Delsarte–Yudin and Cohn–Woo three-point bounds for 5 particles on the sphere S² with the Riesz repulsion 1/r⁶

N = 5 classical particles lie on the unit sphere in ℝ³, and r is the chord between two. The energy E sums 1/r⁶ over all 10 pairs, and E₀ is its minimum.

Bounds are rounded outwards (lower ones down, upper ones up) after allowing for numerical error, which can move even a round value. The percentages that pairs and triples leave or close come from the printed bounds.

With t = x·y = 1 − r²/2, a pair has f(t) = 1/(2 − 2t)³. The zonal polynomials of S² are P₁ = t, P₂ = (3t² − 1)/2, P₃ = (5t³ − 3t)/2, P₄ = (35t⁴ − 30t² + 3)/8, … By the addition theorem, each structure factor S_k = 1 + (2/5) Σ_pairs P_k(t) is a sum of squares. For h = Σ c_k P_k,
E = 12.5 c₀ − 2.5 h(1) + Σ_pairs (f − h) + 2.5 Σ_(k≥1) c_k S_k,
so E₀ ≥ 12.5 c₀ − 2.5 h(1) if h ≤ f and c₁, c₂, … ≥ 0.

Where should h touch f? The uniform moments are ⟨t^j⟩ = 0, 1/3, 0, … If S₁ to S_m vanished, a particle's 4 partners would have Σ t^j = 5⟨t^j⟩ − 1 = −1, 2/3, −1, … up to j = m. Rule m, the Gauss or Radau quadrature for these sums, puts w partners at each root t of a polynomial. As f's derivatives are nonnegative, its Hermite interpolant there is an h ≤ f. Each has c_k ≥ 0, and proves E₀ ≥ 2.5 Σ w f. The last column is the rule's own 1 + Σ w P_(m+1)(t), which no real configuration can make negative. All entries are calculated from the unrounded t and w.
m | polynomial | t (w) | f(t) | lower bound | S_(m+1)
1 | 4t + 1 | −1/4 (4) | 0.06400 | 0.639 | −0.63
2 | (t + 1)(9t + 1) | −1 (0.63), −1/9 (3.38) | 0.01563, 0.09113 | 0.7932 | 0.93
At m = 3, 3t² + 6t + 1 has a root outside (−1, 1). Rule 2 has S₄ = 2.7, S₅ = −0.29, S₆ = 0.83, S₇ = 1.1, S₈ = 2.2. Imposing S_k ≥ 0 up to k = 14 gives 0.7985.

For an explicit h of degree 2, round the nodes to −1, −0.1, −0.1 (doubled where h is tangent). Calculated unrounded and shown to 5 decimals, f's divided differences are
order 0: 0.01563, 0.09391, 0.09391
order 1: 0.08699, 0.25613
order 2: 0.18794
h = 0.01563 + 0.08699(t + 1) + 0.18794(t + 1)(t + 0.1)
= 0.12141 + 0.29372t + 0.18794t²
= 0.18405 + 0.29372 P₁ + 0.12529 P₂.
Here f − h = (t + 1)(t + 0.1)² f⁽³⁾(ξ)/6 ≥ 0, h(1) = 0.60306 and E₀ ≥ 0.792.

Could real particles follow rule 2? Call its shells A, B. The polynomials ℓ_a = Σ ℓ_ak P_k that are 1 on shell a and 0 on the others are −0.125 − 1.125 P₁, 1.125 + 1.125 P₁. Sums of their products would be uniform averages, so a pair in shell c, at t, would carry 5 Σ ℓ_ak ℓ_bk P_k(t)/n_k − ℓ_a(1)δ_bc − ℓ_b(1)δ_ac triangles with the other sides a and b, where n_k = 1, 3 counts harmonics. The table uses the unrounded t and ℓ.
ab on c | Gram determinant | count
AA on A | −4 | 0.469
AB on A | −1.235 | −0.844
BB on A | −0.049 | 4.219
AA on B | −1.235 | −0.156
AB on B | −0.049 | 0.781
BB on B | 0.96 | 1.594
The count is negative for AB on A and AA on B. The count is positive, although a negative determinant forbids the triangle, for AA on A, BB on A and AB on B.

For three distinct particles x, y, z let u = x·y, v = x·z, p = y·z − uv and q = (1 − u²)(1 − v²). The zonal polynomials of the azimuths about x become Q₀ = 1, Q₁ = p, Q₂ = 2p² − q, Q₃ = 4p³ − 3pq, Q₄ = 8p⁴ − 8p²q + q², Q₅ = 16p⁵ − 20p³q + 5pq², … Averaged over triples, M_k[i, j] = 3⟨u^i v^j Q_k⟩ + ⟨u^(i+j) (1 − u²)^k⟩ is positive semidefinite, by the same addition theorem, and the Gram determinant requires q ≥ p². A semidefinite program adds this up to total degree D, and interval arithmetic verifies its bound.
D | moments | nearest shells t (w) with w > 0.06, uncertified | lower bound | seconds
4 | 10 | −1 (0.6), −0.47 (0.6), −0.05 (2.8) | 0.8409 | 0.07
6 | 22 | −1 (0.4), −0.76 (0.6), −0.15 (1.3), 0.01 (1.7) | 0.86789 | 0.2
8 | 40 | −1 (0.4), −0.77 (0.1), −0.5 (1), −0.01 (2.4), 0.09 (0.1) | 0.876110 | 0.6
10 | 66 | −1 (0.4), −0.5 (1.2), 0 (2.4) | 0.876736107 | 2.2

The best of 1000 numerical descents has, numerically, the point group D3h and 2 kinds of site (3 + 2). Its pairs lie at t = −1 (×1), −1/2 (×3), 0 (×6), where f = 0.01563, 0.03704, 0.1250. Its verified energy gives 0.876736107 ≤ E₀ ≤ 0.876736112. Pairs alone leave 8.9% of the upper bound. Triples close 54.2% of that at D = 4, 88.7% at D = 6, 99.2% at D = 8 and over 99.9% at D = 10, leaving under 10⁻⁵%.

At D = 6 the gain over pairs (uncertified) falls to 91% without q ≥ p², 93% without M₀, 28% without M₁ and 41% without M₂. It stays above 95% without M₃. At D = 10, no pair's slack can exceed the gap, so interval bounds on it show that a ground state has every r in [1.413, 1.415], [1.731, 1.733] or [1.999, 2].